From density inequalities to an energy bound: Md²⁸⁺

The mendelevium ion Md²⁸⁺ has 73 electrons and a fixed nucleus, with H = Σᵢ(−½∇ᵢ² − 101/rᵢ) + W (continuum, nonrelativistic, atomic units), where W sums 1/rᵢⱼ over 2628 pairs. A state with density ρ has kinetic energy T ≥ K∫ρ^(5/3) with K = 2.235 (Lieb–Thirring, with Frank, Hundertmark, Jex and Nam's constant), and ⟨W⟩ ≥ D(ρ) − C∫ρ^(4/3) with C = 1.68 (Lieb–Oxford), where D is the Hartree energy. Use them to bound Md²⁸⁺'s lowest energy E.

Bounds are rounded outwards (lower ones down, upper ones up). Gaps and percentages come from the printed numbers.

The Hartree–Fock determinant [Xe] 4f¹⁴ 5d⁵ ⁶S gives E ≤ −31717. It has T = 31717 against K∫ρ^(5/3) = 23622, and a repulsion 473 below its Hartree energy against the allowance C∫ρ^(4/3) = 1036 (ρ spherically averaged). So Lieb–Thirring gives away 8095, or 26% of T, and Lieb–Oxford 563.

Without W, Lieb–Thirring gives E ≥ −1.471 × 101² × 73^(1/3) ≥ −62714, where the exact shells give −101²(2/2 + 8/8 + 18/18 + 32/32 + 13/50) ≥ −43457. To keep W, use D(ρ) ≥ ∫Vρ − D(σ), which drops D(ρ − σ) ≥ 0. Here σ is a sum of Gaussians of charges q and radii a, with the potential V = Σq erf(r/a)/r. Then E ≥ 73μ − D(σ) + ∫min[Kρ^(5/3) − Cρ^(4/3) − (101/r − V + μ)ρ], minimized over ρ at each point. With (q, a) = (1.3, 0.0063), (7.3, 0.03), (23.5, 0.095), (40.9, 0.27) and μ = −40, E ≥ −47920. That is still 4463 below the bare shells.

Instead, apply Lieb–Thirring only to a share ε of T, just to tame the concave term, and keep the rest exact. As f(ρ) = εKρ^(5/3) − Cρ^(4/3) ≥ −C²ρ/(4εK), that costs about εT + 73C²/(4εK) = 31717ε + 23.0/ε, which suggests ε ≈ 0.027. The full bound is best at ε = 0.026, which leaves 73 electrons in h = −0.487∇² − 101/r + V − C²/(0.104K), a shift of about 12.1. Then (q, a) = (1.2, 0.0085), (4.9, 0.033), (14.4, 0.086), (33.5, 0.23), (18.9, 0.49) gives D(σ) ≤ 10255.01 (the unrounded sum of self-energies near 67.6, 290, 962, 1947, 291 and cross terms near 195, 226, 197, 52.2, 864, 797, 213, 2217, 617, 1320) and, per electron, the lower bounds 1s² −4607.69, 2s² −841.83, 2p⁶ −817.27, 3s² −246.08, 3p⁶ −234.00, 3d¹⁰ −211.45, 4s² −92.25, 4p⁶ −86.56, 4d¹⁰ −75.94, 4f¹⁴ −61.27, 5s² −48.35, 5p⁶ −45.90, 5d⁵ −41.45, so E ≥ −22713.71 − 10255.01 ≥ −32969.

A better line under f is a tangent to its convex envelope g, taken at the local value of σ: f(ρ) ≥ g(σ) + g′(σ)(ρ − σ). For ε = 0.038, g = f above ρ = (C/(2εK))³ = 968, where the determinant has about 20 electrons. Now h = −0.481∇² − 101/r + V + g′(σ), with (q, a) = (0.16, 0.0044), (1.2, 0.01), (5, 0.034), (13.8, 0.087), (32.3, 0.22), (20.6, 0.48). The tables give its terms at a few radii (adding V's parts as rounded), and then its filled levels beside the unscreened ones.

r | σ | V | g′(σ)
0.01 | 106000 | 16 + 101 + 161 + 178 + 166 + 48 = 670 | 211
0.02 | 24300 | 8 + 60 + 149 + 176 + 165 + 48 = 606 | 53.9
0.05 | 5880 | 3 + 24 + 96 + 161 + 163 + 48 = 495 | 5.68
0.1 | 1480 | 2 + 12 + 50 + 124 + 155 + 48 = 391 | −7.14
0.2 | 286 | 0.8 + 6.0 + 25.0 + 68.9 + 129.4 + 45.8 = 275.9 | −8.31
0.5 | 14.4 | 0.3 + 2.4 + 10.0 + 27.6 + 64.5 + 35.4 = 140.2 | −8.31
1 | 0.436 | 0.2 + 1.2 + 5.0 + 13.8 + 32.3 + 20.5 = 73.0 | −8.31

subshell | electrons | −101²/(1.924n²) | determinant's orbital energy | level ≥
1s | 2 | −5302 | −4538 | −4465.52
2s | 2 | −1325 | −833 | −823.90
2p | 6 | −1325 | −808 | −802.38
3s | 2 | −589 | −240 | −240.14
3p | 6 | −589 | −228 | −229.22
3d | 10 | −589 | −205 | −208.67
4s | 2 | −331 | −84.9 | −88.18
4p | 6 | −331 | −79.1 | −82.82
4d | 10 | −331 | −68.1 | −72.64
4f | 14 | −331 | −52.9 | −58.16
5s | 2 | −212 | −38.3 | −44.45
5p | 6 | −212 | −35.6 | −42.09
5d | 5 | −212 | −31.1 | −37.76

With D(σ) ≤ 10340.24 (the unrounded sum of self-energies near 2.32, 57.4, 293, 873, 1892, 353 and cross terms near 19.8, 26.3, 28.6, 26.5, 7.75, 191, 213, 199, 58.1, 834, 819, 242, 2126, 658, 1422) and ∫[σg′(σ) − g(σ)] ≤ 325.31, E ≥ −22079.58 − 10340.24 − 325.31 ≥ −32746. Other shares, with σ refitted, give:

ε | constant shift: E ≥ | tangent: E ≥ | gain
0.009 | −34093 | −34087 | 6
0.02 | −33038 | −32954 | 84
0.08 | −34254 | −32988 | 1266
0.2 | −39176 | −34052 | 5124

Evaluating each step in the determinant splits the gap (uncertified):

step | constant, ε = 0.026 | tangent, ε = 0.038
Lieb–Oxford | 563 | 563
Lieb–Thirring on εT | 210 | 308
replacing f by a line | 465 | 148
D(ρ − σ) | 1 | 2
the rest (orbital relaxation, mesh and rounding) | 13 | 8

The pointwise, constant and tangent bounds miss the determinant by 51%, 3.9% and 3.2% of its energy. In the last, Lieb–Oxford causes 55% of the gap. The bound −32746 closes 91% of the bare shells' gap. Onsager's smearing, which needs no share of T, gives the best bound, E ≥ −32173. The pointwise, constant and tangent bounds took 0.4, 1 and 5 seconds, but the constant one started from the σ of Onsager's bound, which took 4.